Weighted clusters for the spin-1 bilinear-biquadratic model on the J₁–J₂ face-centred cubic lattice, J = (1, 0.8), b = 0.5

Spins 1 sit on the infinite J₁–J₂ face-centred cubic lattice. Its 3D cell has one site (A), and A(1,0,0) is A shifted by (1,0,0) cells. Each cell's nine bonds form two symmetry classes:
class 1, J₁ = 1: A–A(1,0,0), A–A(0,1,0), A–A(0,0,1), A–A(1,−1,0), A–A(1,0,1), A–A(0,1,1) (first neighbours, making a connected net)
class 2, J₂ = 0.8: A–A(1,1,1), A–A(1,−1,1), A–A(1,−1,−1) (second neighbours, making separate nets)
H = Σ J [Sᵢ·Sⱼ + b (Sᵢ·Sⱼ)²] counts each bond once, with b = 0.5 and ħ = 1. Bound the ground-state energy per site, e.

Bounds are rounded outwards (lower ones down, upper ones up), and a tiny safety margin can shift even round values. Unless stated otherwise, gaps and percentages come from the printed numbers.

Let c₁, c₂ be the means of ⟨S·S⟩ over each class and q₁, q₂ those of ⟨(S·S)²⟩ over each class. Then e = 6c₁ + 2.4 c₂ + 3q₁ + 1.2 q₂. One bond has S·S = −2, −1, 1 at total spin 0, 1, 2, with levels 0, −0.5, 1.5 in class 1; 0, −0.4, 1.2 in class 2. Term by term, e ≥ −6 × 0.5 − 3 × 0.4 = −4.2000.

Any state bounds e from above. These repeat a unit along the given cell vectors, perhaps with commuting or disjoint gates on top, so that interval arithmetic can evaluate them on the infinite lattice.
optimized unit | repeated by | e ≤
four unentangled spins | (1,0,2) (1,0,0) (1,−2,0) | 3.9265
one 10-site and one 6-site cluster | (3,0,1) (1,−2,1) (0,2,2) | 3.7896
one 10-site and one 6-site cluster joined by five 3-site gates | (3,0,1) (1,−2,1) (0,2,2) | 3.7233

For Anderson's cluster bound, spread one cell's total couplings, 6 for c₁, 2.4 for c₂, 3 for q₁ and 1.2 for q₂, over the matching terms in a cluster, to make an operator W. Averaged over its symmetry copies, ⟨W⟩ = e in the ground state, so e ≥ λ for its lowest eigenvalue λ. The weights can be tuned, and other terms added with weights that cancel over equivalent places, since neither changes that average. These are six of 44 clusters tried with tuned weights, each the best trade-off of bound and simplicity in its size range, except V, picked as a weaker contrast:
I, a tetrahedron: A, A(1,0,0), A(0,−1,−1), A(1,−1,−1)
II, a 5-site simplex: A, A(1,0,0), A(0,0,−1), A(1,−1,0), A(0,−1,−1)
III, a 6-site simplex with one of its 38 neighbours: A, A(1,0,0), A(0,0,−1), A(1,−1,0), A(0,−1,−1), A(1,−1,−1), A(−1,−2,−2)
IV, a triangle with five of its 34 neighbours: A, A(1,0,0), A(0,−1,−1), A(1,−1,−1), A(0,0,−1), A(1,−1,0), A(1,−1,1), A(−1,1,−1)
V, a class-2 square with four of its 49 neighbours: A, A(1,1,1), A(2,0,0), A(1,−1,−1), A(0,1,1), A(0,−1,−1), A(2,1,1), A(2,−1,−1)
VI, a 5-site simplex with five of its 38 neighbours: A, A(1,0,0), A(0,0,−1), A(1,−1,0), A(0,−1,−1), A(1,−1,−1), A(1,1,1), A(1,−1,1), A(−1,1,−1), A(−1,−1,−1)

The table has certified lower bounds on e, with the number of free weights in brackets. The gap is from a row's best bound to the best trial state's energy, relative to 1.8767, that state's depth below the infinite-temperature energy 5.6.
cluster | sites | bonds by class | equal weights | tuned weights | added pair terms | added four-site terms | gap | seconds
I | 4 | 4+2 | 0.5164 | none free | none free | none free | 171% | <0.1
II | 5 | 8+2 | 1.0499 | 1.0499 (2) | none free | none free | 142% | 0.2
III | 7 | 12+4 | 1.4972 | 1.8027 (8) | none free | 1.8268 (14) | 101% | 0.8
IV | 8 | 14+5 | 1.5920 | 2.0199 (16) | none free | 2.0306 (30) | 90% | 2
V | 8 | 8+4 | −0.9278 | none free | −0.8587 (2) | none free | 244% | 0.3
VI | 10 | 16+7 | 1.5217 | 2.1712 (10) | 2.1821 (12) | not run | 82% | 13
On VI, tuned weights close 30% of the gap from 1.5217 and added pair terms 0.50%. The 7 sites of III beat the 8 of V by 2.6855.

Number the sites of VI from 1 to 10. Each row's terms share its weight evenly.
for | terms | equal weight | mean in a ground state of that W | tuned weight
c₁ | 1–2, 1–3, 1–4, 1–5 | 1.5 | −0.433 | 2.539
c₁ | 2–3, 2–4, 3–5, 4–5 | 1.5 | −0.157 | 1.637
c₁ | 2–6, 3–6, 4–6, 5–6 | 1.5 | −0.653 | 1.369
c₁ | 2–7, 3–9, 4–8, 5–10 | 1.5 | −0.899 | 0.455
c₂ | 1–6 | 12/35 | 0.529 | 0.56
c₂ | 1–7, 1–8, 1–9, 1–10 | 48/35 | −0.637 | 0.981
c₂ | 2–5, 3–4 | 24/35 | 0.064 | 0.859
q₁ | 1–2, 1–3, 1–4, 1–5 | 0.75 | 1.299 | 1.529
q₁ | 2–3, 2–4, 3–5, 4–5 | 0.75 | 1.354 | 0.442
q₁ | 2–6, 3–6, 4–6, 5–6 | 0.75 | 1.218 | 0.175
q₁ | 2–7, 3–9, 4–8, 5–10 | 0.75 | 1.163 | 0.854
q₂ | 1–6 | 6/35 | 1.271 | 0.232
q₂ | 1–7, 1–8, 1–9, 1–10 | 24/35 | 1.375 | 0.802
q₂ | 2–5, 3–4 | 12/35 | 1.309 | 0.166
Equal weights let c₁ be −0.899 on 2–7 but −0.157 on the equivalent 2–3. Tuning gives these two terms the weights 0.11 and 0.41, and both means become −0.337 in a mixture of the tuned W's lowest states. For total Sᶻ = 0, 1, 2, 3, 4, W's lowest levels are 2.1707, 2.1707, 2.1707, 2.1710, 2.1711, and no other sector goes below the least of them. With these rounded weights, interval Cholesky factorization proves W ≥ 2.1707, so e ≥ 2.1707. The table's 2.1712 comes from a separate certificate, with the weights tuned to seven decimals.

That optimum still tells apart operators that the lattice makes equivalent. Added terms equalize the sets (a) and (b) in turn.
set | added terms | mean just before its turn | weight
(a) | (S·S)² on 6–7, 6–8, 6–9, 6–10 | 1.211 | 0.112
(a) | (S·S)² on 7–8, 7–9, 8–10, 9–10 | 1.056 | −0.112
(b) | S·S on 6–7, 6–8, 6–9, 6–10 | 0.397 | 0.04
(b) | S·S on 7–8, 7–9, 8–10, 9–10 | 0.306 | −0.04
The 14 earlier weights are now 2.533, 1.6, 1.384, 0.483, 0.578, 0.99, 0.832, 1.49, 0.459, 0.229, 0.822, 0.249, 0.797, 0.154. With this rounding, W ≥ 2.1816, so e ≥ 2.1816, a gain of 0.0109. With unrounded weights, the two steps bring 77% and 23% of the gain. The table's 2.1821 comes from a separate certificate, with the weights tuned to seven decimals.

The best lower bound is the table's entry for VI with added pair terms, whose certificate isn't printed. So 2.1821 ≤ e ≤ 3.7233, which is 0.2032 to 1.7444 below the unentangled state's 3.9265.
uncertified mean | optimum of cluster VI | best trial state | difference × coefficient in e
c₁ | −0.3393 | −0.0553 | 1.7040
c₂ | −0.4425 | −0.8676 | −1.0202
q₁ | 1.1937 | 1.2862 | 0.2775
q₂ | 1.4155 | 1.8988 | 0.5800
The last column adds up to 1.5413, which differs from cluster VI's gap of 1.5412 owing to rounding.

Retuning cluster IV, without added terms, at other values of b gives these bounds, beside its uncertified means:
b | e ≥ | c₁ | c₂ | q₁ | q₂
−0.1 | −5.1947 | −0.18 | −1.08 | 1.71 | 2.19
0.1 | −2.4500 | −0.19 | −1.04 | 1.23 | 1.97
0.3 | −0.1312 | −0.26 | −0.80 | 1.20 | 1.64
0.7 | 4.0993 | −0.36 | −0.41 | 1.20 | 1.30
0.9 | 6.1540 | −0.37 | −0.34 | 1.20 | 1.26
1.3 | 10.2230 | −0.38 | −0.28 | 1.22 | 1.18
Used as a trial state at another b, the original ground state has energy e + (6q₁ + 2.4 q₂)(b − 0.5), which can't be below that row's bound. Since e ≤ 3.7233, b = −0.1 gives 6q₁ + 2.4 q₂ ≤ (−5.1947 − 3.7233)/(−0.6) ≤ 14.864.